Is the CCSD density matrix that of any state? Beryllium dihydride (BeH₂) with Be–H at 2.3 Å, (4e, 6o)

The model geometry is linear, with these bond lengths in Å: each Be–H 1.34. From there Be–H1 and Be–H2 are set to 2.3 Å, the pieces moving rigidly. H is the Coulomb Hamiltonian of 4 electrons in the 6 natural orbitals of a ¹Ag CASSCF/def2-SVP solution, with 1 inner orbital (1 ag) kept full. This finite model is defined by its integrals in double precision, and its lower bounds say nothing about the continuum.

Orbitals (D2h labels; main atomic weights):
1 (ag): σ(Be–H); Be 2s 60%, H 1s 40%
2 (b₁u): σ(Be–H); H 1s 81%, Be 2p 18%
3 (ag): σ*(Be–H); H 1s 60%, Be 2s 40%
4 (b₁u): σ*(Be–H); Be 2p 81%, H 1s 19%
5 (b₂u), 6 (b₃u): Be 2pπ

The determinant Φ with occupations |220000⟩ lies at −15.5498 hartree. E is H's lowest singlet eigenvalue, in millihartree (mEh) from there, and −E will be called the correlation energy. Which positivity conditions do the CCSD moments break, and does that take the CCSD energy below E?

Energy bounds are rounded outwards (lower ones down, upper ones up), and the Hartree–Fock, MP2, CCSD and CCSD(T) energies towards E. The bounds' gaps, and the percentages that follow, come from the printed numbers.

⟨H⟩ is linear in the one- and two-electron density matrices (the moments), so its minimum under conditions that every state obeys is a lower bound, here certified in interval arithmetic. The minimizing moments are called the optimum. With annihilators a, occupations n = a†a and their total N, ⟨B†B⟩ ≥ 0 for any linear combination B of monomials aa (D), a†a† (Q) or a†a (G). For aaa (T1) or a†aa (T2), the three-electron terms cancel in ⟨B†B + BB†⟩ ≥ 0. The moments are spin-invariant, and obey the sum rules ⟨X(N − 4)⟩ = ⟨XS_z⟩ = 0 for X = 1 or a†a.

Full CI (25 ¹Ag functions) gives a state Ψ with the leading weights |220000⟩ 0.816, |202000⟩ 0.084, |111100⟩ 0.058, |022000⟩ 0.0092, |020020⟩ 0.0058, |020002⟩ 0.0058. Ψ proves E ≤ −90.079 and is numerically exact, so a lower bound's gap to that is its own slack. MP2, CCSD (iterated from the CISD amplitudes) and CCSD(T) are floating-point values for the same H, on the restricted Hartree–Fock solution that Φ relaxes to. Its HOMO–LUMO gap is 0.39 hartree. In mEh from Φ, it lies at −3.199, MP2 at −46.729, CCSD at −86.471 and CCSD(T) at −88.267.

The CCSD moments are symmetrized matrix elements between its left (Λ) and right states. They obey the sum rules and give its energy, but since the two states differ, squares need not be positive. Like the optima, they are uncertified. In this selection, n with no arrow counts both spins, and S is an orbital's spin.
rounded mean of | Ψ | CCSD | DQG+T1+T2 | DQG
n₁ | 1.873 | 1.887 | 1.873 | 1.874
n₂ | 1.744 | 1.779 | 1.744 | 1.732
n₃ | 0.258 | 0.231 | 0.258 | 0.259
n₄ | 0.087 | 0.087 | 0.087 | 0.087
n₅, n₆ | 0.019 | 0.008 | 0.019 | 0.024
a†₃↑a†₃↓a₂↓a₂↑ | −0.270 | −0.254 | −0.270 | −0.283
a†₃↑a†₃↓a₁↓a₁↑ | −0.089 | −0.097 | −0.089 | −0.099
a†₄↑a†₄↓a₁↓a₁↑ | −0.082 | −0.092 | −0.082 | −0.093
S₁·S₂ | −0.039 | −0.041 | −0.039 | −0.029
S₁·S₃ | −0.018 | −0.015 | −0.018 | −0.018

An eigenvalue is the least value of a condition's mean square over B with coefficients of norm 1. For the CCSD moments:
condition | eigenvalue | its operator B
D | −0.0012 | 0.88 a₄↓a₄↑ + 0.26 a₅↓a₅↑ + 0.26 a₆↓a₆↑ − 0.18 a₃↓a₃↑ + 0.14 a₄↓a₂↑ + …
Q | −0.00011 | 1.00 a†₁↑a†₂↑ + …
G | −0.00099 | 0.69 a†₁↑a₄↑ + 0.69 a†₁↓a₄↓ + 0.10 a†₂↑a₃↑ + 0.10 a†₂↓a₃↓ + …
T1 | −0.00026 | 0.83 a₄↑a₂↓a₂↑ − 0.39 a₃↑a₂↓a₁↑ + 0.23 a₃↑a₂↑a₁↓ + 0.22 a₃↓a₃↑a₂↑ + 0.17 a₄↑a₃↓a₃↑ + …
T2 | −0.0024 | 0.49 n₄↑a₂↑ + 0.45 n₄↓a₂↑ + 0.33 n₃↓a₂↑ − 0.32 a†₄↓a₃↓a₁↑ + 0.30 n₃↑a₂↑ + …

CCSD violates D, for example on orbitals 1, 2 [σ(Be–H)] and 4 [σ*(Be–H)]. Take B₁ = a₁↓a₁↑, B₂ = a₂↓a₂↑ and B₃ = a₄↓a₄↑.
rounded mean of | Ψ | CCSD
B₁†B₁ = n₁↑n₁↓ | 0.9060 | 0.9135
B₂†B₂ = n₂↑n₂↓ | 0.8420 | 0.8591
B₃†B₃ = n₄↑n₄↓ | 0.0135 | 0.0133
B₁†B₂ = a†₁↑a†₁↓a₂↓a₂↑ | 0.0284 | 0.0331
B₁†B₃ = a†₁↑a†₁↓a₄↓a₄↑ | −0.0820 | −0.0917
B₂†B₃ = a†₂↑a†₂↓a₄↓a₄↑ | −0.0651 | −0.0688
For B = B₁ + B₂ + 11B₃, the last column gives ⟨B†B⟩ = 0.9135 + 0.8591 + 121×0.0133 + 2×0.0331 − 22×0.0917 − 22×0.0688 = −0.0829, against 0.2021 in Ψ.

CCSD violates Q, for example on orbitals 1, 2 [σ(Be–H)] and 3, 4 [σ*(Be–H)]. Take B₁ = a†₃↑a†₄↑ and B₂ = a†₁↑a†₂↑.
rounded mean of | Ψ | CCSD
B₁†B₁ = (1−n₃↑)(1−n₄↑) = 1 − n₃↑ − n₄↑ + n₃↑n₄↑ | 0.83270 | 0.84209
B₂†B₂ = (1−n₁↑)(1−n₂↑) = 1 − n₁↑ − n₂↑ + n₁↑n₂↑ | 0.00893 | 0.00127
B₁†B₂ = a₄↑a₃↑a†₁↑a†₂↑ = a†₁↑a†₂↑a₄↑a₃↑ | 0.03591 | 0.03374
In the last column the cross term's size exceeds the Cauchy–Schwarz limit √(0.84209×0.00127) = 0.03270. For B = B₁ − 22B₂, ⟨B†B⟩ = 0.84209 + 484×0.00127 − 44×0.03374 = −0.02779, against 3.57478 in Ψ.

CCSD violates G, for example on orbitals 1, 2 [σ(Be–H)] and 3, 4 [σ*(Be–H)]. Take B₁ = a†₄↑a₂↓, B₂ = a†₃↑a₁↓ and B₃ = a†₂↑a₄↓.
rounded mean of | Ψ | CCSD
B₁†B₁ = n₂↓(1−n₄↑) = n₂↓ − n₂↓n₄↑ | 0.8461 | 0.8612
B₂†B₂ = n₁↓(1−n₃↑) = n₁↓ − n₁↓n₃↑ | 0.8314 | 0.8489
B₃†B₃ = (1−n₂↑)n₄↓ = n₄↓ − n₂↑n₄↓ | 0.0176 | 0.0154
B₁†B₂ = a†₂↓a₄↑a†₃↑a₁↓ = −a†₂↓a†₃↑a₄↑a₁↓ | −0.0157 | −0.0177
B₁†B₃ = a†₂↓a₄↑a†₂↑a₄↓ = −a†₂↑a†₂↓a₄↓a₄↑ | 0.0651 | 0.0688
B₂†B₃ = a†₁↓a₃↑a†₂↑a₄↓ = a†₁↓a†₂↑a₄↓a₃↑ | −0.0930 | −0.0954
For B = 2B₁ − 3B₂ − 24B₃, the last column gives ⟨B†B⟩ = 4×0.8612 + 9×0.8489 + 576×0.0154 + 12×0.0177 − 96×0.0688 − 144×0.0954 = −0.1747, against 1.5514 in Ψ.

CCSD violates T1, for example on orbitals 1, 2 [σ(Be–H)], 3, 4 [σ*(Be–H)] and 6 [Be 2pπ]. Take B₁ = a₆↑a₄↑a₃↑ and B₂ = a₆↑a₂↑a₁↑ (braces are anticommutators).
rounded mean of | Ψ | CCSD
{B₁†, B₁} = n₃↑n₄↑n₆↑ + (1−n₃↑)(1−n₄↑)(1−n₆↑) = 1 − n₃↑ − n₄↑ − n₆↑ + n₃↑n₄↑ + n₃↑n₆↑ + n₄↑n₆↑ | 0.82507 | 0.83816
{B₂†, B₂} = n₁↑n₂↑n₆↑ + (1−n₁↑)(1−n₂↑)(1−n₆↑) | 0.00706 | 0.00126
{B₁†, B₂} = [n₆↑ + (1−n₆↑)]a†₃↑a†₄↑a₂↑a₁↑ = a†₃↑a†₄↑a₂↑a₁↑ | 0.03591 | 0.03374
In the last column the cross term's size exceeds the Cauchy–Schwarz limit √(0.83816×0.00126) = 0.03250. For B = B₁ − 22B₂, ⟨B†B + BB†⟩ = 0.83816 + 484×0.00126 − 44×0.03374 = −0.03656, against 2.66207 in Ψ.

CCSD violates T2, for example on orbitals 2 [σ(Be–H)] and 3, 4 [σ*(Be–H)]. Take B₁ = a†₂↓a₄↑a₃↑, B₂ = a†₃↓a₄↑a₂↑ and B₃ = a†₄↓a₃↑a₂↑.
rounded mean of | Ψ | CCSD
{B₁†, B₁} = (1−n₂↓)n₃↑n₄↑ + n₂↓(1−n₃↑)(1−n₄↑) = n₂↓ − n₂↓n₃↑ − n₂↓n₄↑ + n₃↑n₄↑ | 0.83104 | 0.84023
{B₂†, B₂} = n₂↑(1−n₃↓)n₄↑ + (1−n₂↑)n₃↓(1−n₄↑) | 0.09232 | 0.08293
{B₃†, B₃} = n₂↑n₃↑(1−n₄↓) + (1−n₂↑)(1−n₃↑)n₄↓ | 0.01391 | 0.01598
{B₁†, B₂} = −[n₄↑ + (1−n₄↑)]a†₃↑a†₃↓a₂↓a₂↑ = −a†₃↑a†₃↓a₂↓a₂↑ | 0.27002 | 0.25401
{B₁†, B₃} = [n₃↑ + (1−n₃↑)]a†₄↑a†₄↓a₂↓a₂↑ = a†₄↑a†₄↓a₂↓a₂↑ | −0.06509 | −0.06876
{B₂†, B₃} = −[n₂↑ + (1−n₂↑)]a†₄↑a†₄↓a₃↓a₃↑ = −a†₄↑a†₄↓a₃↓a₃↑ | −0.02609 | −0.02915
For B = B₁ − 4B₂ − 3B₃, the last column gives ⟨B†B + BB†⟩ = 0.84023 + 16×0.08293 + 9×0.01598 − 8×0.25401 + 6×0.06876 − 24×0.02915 = −0.00819, against 0.03757 in Ψ.

The lower bounds L are:
conditions | L | gap over −E | seconds
DQ | −137.479 | 53% | 0.03
DQG | −92.992 | 3.2% | 0.06
DQG+T1 | −91.268 | 1.3% | 0.09
DQG+T1+T2 | −90.095 | 0.018% | 0.3
Each comes with an identity ⟨H⟩ − L = a sum of squares, which holds for any moments that obey the sum rules. Split by condition, the certificates found give, in mEh:
certificate | moments | D | Q | G | T1 | T2 | rounding | ⟨H⟩ − L
DQ | Ψ | 34.226 | 13.173 | – | – | – | 0.001 | 47.400
DQ | CCSD | 36.917 | 14.092 | – | – | – | −0.001 | 51.008
DQG | Ψ | 0.738 | 0.238 | 1.936 | – | – | 0.001 | 2.913
DQG | CCSD | 2.557 | 0.391 | 3.574 | – | – | −0.001 | 6.521
DQG+T1 | Ψ | 0.209 | 0.000 | 0.577 | 0.401 | – | 0.002 | 1.189
DQG+T1 | CCSD | 1.959 | 0.000 | 1.554 | 1.284 | – | 0.000 | 4.797
DQG+T1+T2 | Ψ | 0.002 | 0.000 | 0.000 | 0.003 | 0.009 | 0.002 | 0.016
DQG+T1+T2 | CCSD | 0.991 | 0.000 | 0.000 | 0.141 | 2.492 | 0.000 | 3.624

CCSD is at least 3.608 mEh above E (about 4.0% of −E), although no state has its moments. CCSD(T) is at least 1.812 mEh above E (about 2.0% of −E). MP2 is at least 43.350 mEh above E (about 48% of −E).